Bounds on the spin states of a ligand-bridged chain of three spin-1/2 ions, with a hole

The cluster has five orbitals and six electrons, with model parameters in eV:
- ions A, B and C: orbital d₁ at ε = −4; U = 6
- ligands L and M: orbital p at ε = 0; no interaction
Each atom has Σ εᵢnᵢ + U Σ nᵢ↑nᵢ↓. The hopping −t Σσ (c†ᵢσ cⱼσ + h.c.) has t = 0.6 for A(d₁)–L(p), B(d₁)–L(p), B(d₁)–M(p) and C(d₁)–M(p).

E(S) is this finite model's lowest energy with total spin S, measured from −12 eV, the rounded minimum without hopping. Which spin is lowest, and how much of the Hilbert space does a proof need?

Bounds are rounded outwards (lower ones down, upper ones up, after a tiny safety margin that can shift even round values). Differences and percentages come from the printed numbers.

Write n(s) for an atom with n electrons and spin s. The atomic multiplets used below are
- A, B and C: 0(0) at 0; 1(1/2) at −4; 2(0) at −2
- L and M: 0 for any filling

Sort the states of spin S into classes by the multiplet on each atom, merging classes that differ by a symmetry of the bond pattern. If a state's parts have lengths xₖ, then ⟨H⟩ ≥ Σ fₖxₖ² − 2Σ τₖₗxₖxₗ, where fₖ is class k's atomic energy and τₖₗ, for l < k, is the norm of the hopping between two classes. So this comparison matrix's lowest eigenvalue bounds E(S) from below. The matrix has 25 classes for S = 0, 19 classes for S = 1 and three classes for S = 2, of which the table lists the main ones.

class | A L B M C | f | τ to earlier rows, S = 0 | τ to earlier rows, S = 1 | τ to earlier rows, S = 2 | x² at the bound, S = 0 | true weight
1 | 1(1/2) 2(0) 1(1/2) 1(1/2) 1(1/2) | 0 | – | – | – | 0.651 | 0.670
2 | 1(1/2) 1(1/2) 2(0) 1(1/2) 1(1/2) | 2 | 0.849 to 1 | 0.849 to 1 | 0.849 to 1 | 0.074 | 0.080
3 | 1(1/2) 2(0) 2(0) 0(0) 1(1/2) | 2 | 0.849 to 1 | 0.849 to 1 | no such state | 0.048 | 0.041
4 | 2(0) 0(0) 1(1/2) 2(0) 1(1/2) | 2 | 0.849 to 1 | 0.849 to 1 | no such state | 0.064 | 0.058
5 | 2(0) 1(1/2) 1(1/2) 1(1/2) 1(1/2) | 2 | 0.600 to 1 | 0.600 to 1 | 0.600 to 1 | 0.063 | 0.062
6 | 1(1/2) 2(0) 0(0) 2(0) 1(1/2) | 4 | 1.20 to 1 | 1.20 to 1 | no such state | 0.036 | 0.030
7 | 1(1/2) 2(0) 1(1/2) 2(0) 0(0) | 4 | 0.849 to 1 | 0.849 to 1 | no such state | 0.020 | 0.017
8 | 2(0) 0(0) 2(0) 1(1/2) 1(1/2) | 4 | 1.20 to 2, 0.600 to 4, 0.849 to 5 | 0.849 to 2, 0.600 to 4, 0.849 to 5 | no such state | 0.019 | 0.019
9 | 2(0) 1(1/2) 1(1/2) 0(0) 2(0) | 4 | 0.600 to 4, 0.849 to 5 | 0.600 to 4, 0.849 to 5 | no such state | 0.006 | 0.006
10 | 2(0) 1(1/2) 2(0) 0(0) 1(1/2) | 4 | 0.600 to 3, 0.849 to 5 | 0.600 to 3, 0.849 to 5 | no such state | 0.004 | 0.004
11 | 1(1/2) 1(1/2) 2(0) 2(0) 0(0) | 6 | 1.20 to 2, 0.600 to 7 | 0.849 to 2, 0.600 to 7 | no such state | 0.004 | 0.003
12 | 2(0) 0(0) 2(0) 0(0) 2(0) | 6 | 1.20 to 8, 1.20 to 9 | no such state | no such state | 0.001 | 0.001
13 | 2(0) 1(1/2) 0(0) 2(0) 1(1/2) | 6 | 0.600 to 4, 0.849 to 5, 0.849 to 6 | 0.600 to 4, 0.849 to 5, 0.849 to 6 | no such state | 0.005 | 0.004
14 | 2(0) 1(1/2) 1(1/2) 2(0) 0(0) | 6 | 0.849 to 5, 0.600 to 7 | 0.849 to 5, 0.600 to 7 | no such state | 0.002 | 0.002
the rest | … | … | … | … | … | 0.003 | 0.003

With their entries unrounded, the whole matrices' lowest eigenvalues are at least −1.400, −1.357 and −0.443. Next, keep all states below a cut in f. Alone they give an upper bound. Keeping their coupling to the rest, whose own block is replaced by floors from its comparison matrix, gives a lower bound. For S = 0 the cuts keep 4, 16, 25 and 47 of 50 states. The last row is a verified diagonalization, and the others took 0.3 s in all.

method | E(0) | E(1) | E(2)
classes by charge alone | ≥ −1.400 | ≥ −1.357 | ≥ −0.443
classes by multiplet | ≥ −1.400 | ≥ −1.357 | ≥ −0.443
cut at 1 eV | [−1.400, 0.001] | [−1.357, 0.001] | [−0.443, 0.001]
cut at 3 eV | [−1.284, −0.777] | [−1.151, −0.758] | [−0.443, −0.442]
cut at 6 eV | [−1.215, −1.124] | [−1.137, −1.082] | [−0.443, −0.442]
cut at 10 eV | [−1.207, −1.205] | [−1.137, −1.136] | [−0.443, −0.442]
all states | [−1.2067, −1.2066] | [−1.1367, −1.1366] | [−0.4423, −0.4422]

For S = 0 the multiplet bound misses the last row's upper end by 0.1934 eV, or 16% of |E(0)|, which measures the gain from hopping. Making the true state's couplings between classes all negative changes nothing, so the slack comes from its parts not attaining the norms and floors. The ground state is a singlet, and the triplet is 69.9 to 70.1 meV higher. Given its upper bound, the rows down to the cut at 3 eV already exclude the other spins shown.

With every hopping scaled, the bound by multiplet and a numerical eigenvector give these brackets.

factor | E(0) | E(1) | E(2) | width/|E(0)|
0.25 | [−0.110, −0.091] | [−0.110, −0.089] | [−0.03320, −0.03319] | 21%
0.5 | [−0.413, −0.346] | [−0.408, −0.336] | [−0.12695, −0.12694] | 19%
1.5 | [−2.682, −2.365] | [−2.551, −2.158] | [−0.85203, −0.85202] | 13%
2 | [−4.119, −3.700] | [−3.863, −3.291] | [−1.30652, −1.30651] | 11%